From DQ towards DQG, one inequality at a time: triplet CoCl, (10e, 7o)

The bond length is set to 2.07 Å. H is the Coulomb Hamiltonian of 10 electrons in the 7 natural orbitals of a ³B₁ CASSCF/def2-SVP solution, with 17 inner orbitals (9 a₁, 4 b₁, 4 b₂) kept full. This finite model is defined by its integrals in double precision, and its lower bounds say nothing about the continuum.

Orbitals (C2v labels; main atomic weights):
1 (a₁): Cl 3pσ
2 (b₁), 3 (b₂): Co 3dπ
4 (a₁), 5 (a₂): Co 3dδ
6 (a₁): σ on Co; Co 3d 54%, Co 4s 43%
7 (a₁): σ on Co; Co 4s 44%, Co 3d 41%

The determinant Φ with occupations |2212120⟩ and unpaired spins up lies at −1840.4699 hartree. E is H's lowest triplet eigenvalue, in millihartree (mEh) from there, and −E will be called the correlation energy. Starting from the DQ lower bound, how much does each short violated inequality of type G buy?

Energy bounds are rounded outwards (lower ones down, upper ones up). The gaps and percentages that follow come from the printed numbers.

⟨H⟩ is linear in the one- and two-electron density matrices (the moments), so its minimum under conditions that every state obeys is a lower bound, here certified in interval arithmetic. The minimizing moments are called the optimum. With annihilators a, occupations n = a†a and their total N, ⟨B†B⟩ ≥ 0 for any linear combination B of monomials aa (D), a†a† (Q) or a†a (G). With S_z = S = 1, the sum rules are ⟨X(N↑ − 6)⟩ = ⟨X(N↓ − 4)⟩ = ⟨XS₊⟩ = 0 for X = 1 or a†a.

Full CI (55 ³B₁ functions) gives a state Ψ with the leading weights |2212120⟩ 0.280, |2121220⟩ 0.280, |2212111⟩ 0.119, |2121211⟩ 0.119, |2212102⟩ 0.100, |2121202⟩ 0.100 and occupations 1.999, 1.500, 1.500, 1.500, 1.500, 1.361, 0.641. With such a weight, Φ may lie well above the Hartree–Fock determinant, which would make relative gaps look smaller. Another triplet has practically the same energy, so an optimum may resemble a mixture of states more than Ψ. Ψ proves E ≤ −120.30 and is numerically exact, so a lower bound's gap to that is its own slack. DQ gives E ≥ −159.3, a gap of 32% of the correlation energy, and DQG gives E ≥ −138.73 (15%, in 0.3 s). Each step below finds a few monomials that expose a violation in the last optimum, imposes the condition on all their combinations (a small block of its matrix), and minimizes again. Progress is given as a share of the way from DQ to DQG. Moments are uncertified, and those of the DQ optimum include the occupations 1.918, 1.534, 1.534, 1.456, 1.453, 1.323, 0.782.

Step 1. The optimum violates G on orbitals 6, 7 [σ on Co]. Take B₁ = a†₆↑a₇↑ and B₂ = a†₇↓a₆↓.
rounded mean of | Ψ | DQ
B₁†B₁ = (1−n₆↑)n₇↑ = n₇↑ − n₆↑n₇↑ | 0.260 | 0.237
B₂†B₂ = n₆↓(1−n₇↓) = n₆↓ − n₆↓n₇↓ | 0.620 | 0.070
B₁†B₂ = a†₇↑a₆↑a†₇↓a₆↓ = a†₇↑a†₇↓a₆↓a₆↑ | −0.335 | −0.369
In the last column the cross term's size exceeds the Cauchy–Schwarz limit √(0.237×0.070) = 0.129. For B = B₁ + B₂, ⟨B†B⟩ = 0.237 + 0.070 − 2×0.369 = −0.431, against 0.210 in Ψ. Then E ≥ −157.4, up by 1.9, and 9.2% of the way.

Step 2. The optimum violates G on orbitals 6, 7 [σ on Co]. Take B₁ = a†₇↑a₇↓ and B₂ = a†₆↑a₆↓.
rounded mean of | Ψ | after step 1
B₁†B₁ = (1−n₇↑)n₇↓ = n₇↓ − n₇↑n₇↓ | 0.060 | 0.042
B₂†B₂ = (1−n₆↑)n₆↓ = n₆↓ − n₆↑n₆↓ | 0.060 | −0.003
B₁†B₂ = a†₇↓a₇↑a†₆↑a₆↓ = a†₆↑a†₇↓a₇↑a₆↓ | 0.060 | 0.078
The last column's −0.003 for B₂ is already impossible, and the cross term makes it worse. For B = B₁ − B₂, ⟨B†B⟩ = 0.042 − 0.003 − 2×0.078 = −0.117, against 0.000 in Ψ. Then E ≥ −156.7, up by 0.7, and 13% of the way.

Step 3. The optimum violates G on orbitals 4 [Co 3dδ] and 6, 7 [σ on Co]. Take B₁ = a†₄↑a₆↓ and B₂ = a†₄↑a₇↓.
rounded mean of | Ψ | after step 2
B₁†B₁ = (1−n₄↑)n₆↓ = n₆↓ − n₄↑n₆↓ | 0.000 | −0.012
B₂†B₂ = (1−n₄↑)n₇↓ = n₇↓ − n₄↑n₇↓ | 0.000 | −0.014
B₁†B₂ = (1 − n₄↑)a†₆↓a₇↓ | 0.000 | 0.060
The last column's −0.014 for B₂ is already impossible, and the cross term makes it worse. For B = B₁ − B₂, ⟨B†B⟩ = −0.012 − 0.014 − 2×0.060 = −0.146, against 0.000 in Ψ. Then E ≥ −156.7, with no visible gain.

Step 4. The optimum violates G on orbitals 5 [Co 3dδ] and 6, 7 [σ on Co]. Take B₁ = a†₅↑a₆↓ and B₂ = a†₅↑a₇↓.
rounded mean of | Ψ | after step 3
B₁†B₁ = (1−n₅↑)n₆↓ = n₆↓ − n₅↑n₆↓ | 0.000 | −0.024
B₂†B₂ = (1−n₅↑)n₇↓ = n₇↓ − n₅↑n₇↓ | 0.000 | −0.030
B₁†B₂ = (1 − n₅↑)a†₆↓a₇↓ | 0.000 | 0.111
The last column's −0.030 for B₂ is already impossible, and the cross term makes it worse. For B = B₁ − B₂, ⟨B†B⟩ = −0.024 − 0.030 − 2×0.111 = −0.276, against 0.000 in Ψ. Then E ≥ −155.9, up by 0.8, and 17% of the way.

Step 5. The optimum violates G on orbitals 6, 7 [σ on Co]. Take B₁ = a†₇↑a₆↓, B₂ = a†₆↑a₇↓ and B₃ = a†₆↑a₆↓.
rounded mean of | Ψ | after step 4
B₁†B₁ = n₆↓(1−n₇↑) = n₆↓ − n₆↓n₇↑ | 0.560 | 0.474
B₂†B₂ = (1−n₆↑)n₇↓ = n₇↓ − n₆↑n₇↓ | 0.200 | 0.183
B₃†B₃ = (1−n₆↑)n₆↓ = n₆↓ − n₆↑n₆↓ | 0.060 | 0.037
B₁†B₂ = a†₆↓a₇↑a†₆↑a₇↓ = −a†₆↑a†₆↓a₇↓a₇↑ | 0.335 | 0.293
B₁†B₃ = −n₆↓a†₆↑a₇↑ | 0.183 | 0.147
B₂†B₃ = (1 − n₆↑)a†₇↓a₆↓ | 0.109 | 0.000
For B = B₁ − B₂ − B₃, the last column gives ⟨B†B⟩ = 0.474 + 0.183 + 0.037 − 2×0.293 − 2×0.147 + 2×0.000 = −0.186, against 0.002 in Ψ. Then E ≥ −154.5, up by 1.4, and 23% of the way.

Step 6. The optimum violates G on orbitals 1 [Cl 3pσ], 4 [Co 3dδ] and 7 [σ on Co]. Take B₁ = a†₇↑a₄↓ and B₂ = a†₁↑a₄↓.
rounded mean of | Ψ | after step 5
B₁†B₁ = n₄↓(1−n₇↑) = n₄↓ − n₄↓n₇↑ | 0.310 | 0.106
B₂†B₂ = (1−n₁↑)n₄↓ = n₄↓ − n₁↑n₄↓ | 0.000 | −0.010
B₁†B₂ = −n₄↓a†₁↑a₇↑ | 0.000 | 0.078
The last column's −0.010 for B₂ is already impossible, and the cross term makes it worse. For B = B₁ − B₂, ⟨B†B⟩ = 0.106 − 0.010 − 2×0.078 = −0.060, against 0.310 in Ψ. Then E ≥ −154.5, with no visible gain.

Step 7. The optimum violates G on orbitals 6, 7 [σ on Co]. Take B₁ = a†₇↑a₆↑ and B₂ = a†₆↓a₇↓.
rounded mean of | Ψ | after step 6
B₁†B₁ = n₆↑(1−n₇↑) = n₆↑ − n₆↑n₇↑ | 0.620 | 0.521
B₂†B₂ = (1−n₆↓)n₇↓ = n₇↓ − n₆↓n₇↓ | 0.260 | 0.088
B₁†B₂ = a†₆↑a₇↑a†₆↓a₇↓ = a†₆↑a†₆↓a₇↓a₇↑ | −0.335 | −0.276
In the last column the cross term's size exceeds the Cauchy–Schwarz limit √(0.521×0.088) = 0.214. For B = B₁ + 2B₂, ⟨B†B⟩ = 0.521 + 4×0.088 − 4×0.276 = −0.231, against 0.320 in Ψ. Then E ≥ −154.3, up by 0.2, and 24% of the way.

Step 8. The optimum violates G on orbitals 1 [Cl 3pσ], 5 [Co 3dδ] and 7 [σ on Co]. Take B₁ = a†₇↑a₅↓ and B₂ = a†₁↑a₅↓.
rounded mean of | Ψ | after step 7
B₁†B₁ = n₅↓(1−n₇↑) = n₅↓ − n₅↓n₇↑ | 0.310 | 0.080
B₂†B₂ = (1−n₁↑)n₅↓ = n₅↓ − n₁↑n₅↓ | 0.000 | −0.024
B₁†B₂ = −n₅↓a†₁↑a₇↑ | 0.000 | 0.112
The last column's −0.024 for B₂ is already impossible, and the cross term makes it worse. For B = B₁ − B₂, ⟨B†B⟩ = 0.080 − 0.024 − 2×0.112 = −0.168, against 0.310 in Ψ. Then E ≥ −152.9, up by 1.4, and 31% of the way.

Step 9. The optimum violates G on orbitals 1 [Cl 3pσ] and 6, 7 [σ on Co]. Take B₁ = a†₇↓a₆↓ and B₂ = a†₁↓a₆↓.
rounded mean of | Ψ | after step 8
B₁†B₁ = n₆↓(1−n₇↓) = n₆↓ − n₆↓n₇↓ | 0.620 | 0.340
B₂†B₂ = (1−n₁↓)n₆↓ = n₆↓ − n₁↓n₆↓ | 0.000 | 0.002
B₁†B₂ = −n₆↓a†₁↓a₇↓ | −0.001 | −0.138
For B = B₁ + 2B₂, the last column gives ⟨B†B⟩ = 0.340 + 4×0.002 − 4×0.138 = −0.204, against 0.616 in Ψ. Then E ≥ −152.6, up by 0.3, and 33% of the way.

Step 10. The optimum violates G on orbitals 1 [Cl 3pσ] and 6, 7 [σ on Co]. Take B₁ = a†₇↓a₆↓, B₂ = a†₆↑a₇↑ and B₃ = a†₁↓a₆↓.
rounded mean of | Ψ | after step 9
B₁†B₁ = n₆↓(1−n₇↓) = n₆↓ − n₆↓n₇↓ | 0.620 | 0.358
B₂†B₂ = (1−n₆↑)n₇↑ = n₇↑ − n₆↑n₇↑ | 0.260 | 0.231
B₃†B₃ = (1−n₁↓)n₆↓ = n₆↓ − n₁↓n₆↓ | 0.000 | 0.023
B₁†B₂ = a†₆↓a₇↓a†₆↑a₇↑ = a†₆↑a†₆↓a₇↓a₇↑ | −0.335 | −0.276
B₁†B₃ = −n₆↓a†₁↓a₇↓ | −0.001 | −0.091
B₂†B₃ = a†₇↑a₆↑a†₁↓a₆↓ = −a†₁↓a†₇↑a₆↓a₆↑ | 0.001 | −0.010
For B = B₁ + B₂ + B₃, the last column gives ⟨B†B⟩ = 0.358 + 0.231 + 0.023 − 2×0.276 − 2×0.091 − 2×0.010 = −0.142, against 0.210 in Ψ. Then E ≥ −152.0, up by 0.6, and 35% of the way.

Some later steps, taken in the same way:
step | type | the block's lowest eigenvalue | E ≥ | of the way | gap over −E
15 | G | −0.042 | −151.4 | 38% | 26%
20 | G | −0.026 | −151.2 | 39% | 26%
30 | G | −0.0032 | −150.1 | 45% | 25%
40 | G | −0.0080 | −150.0 | 45% | 25%

At step 10, withdrawing the block of step 1, 2, 3, 4, 5, 6, 7, 8, 9 or 10 would cost under 0.1, under 0.1, 0.2, 0.2, 1.2, 1.6, 0.1, 1.6, under 0.1 or 0.6 mEh. After step 40, the whole matrix still has an eigenvalue of −0.29 in G.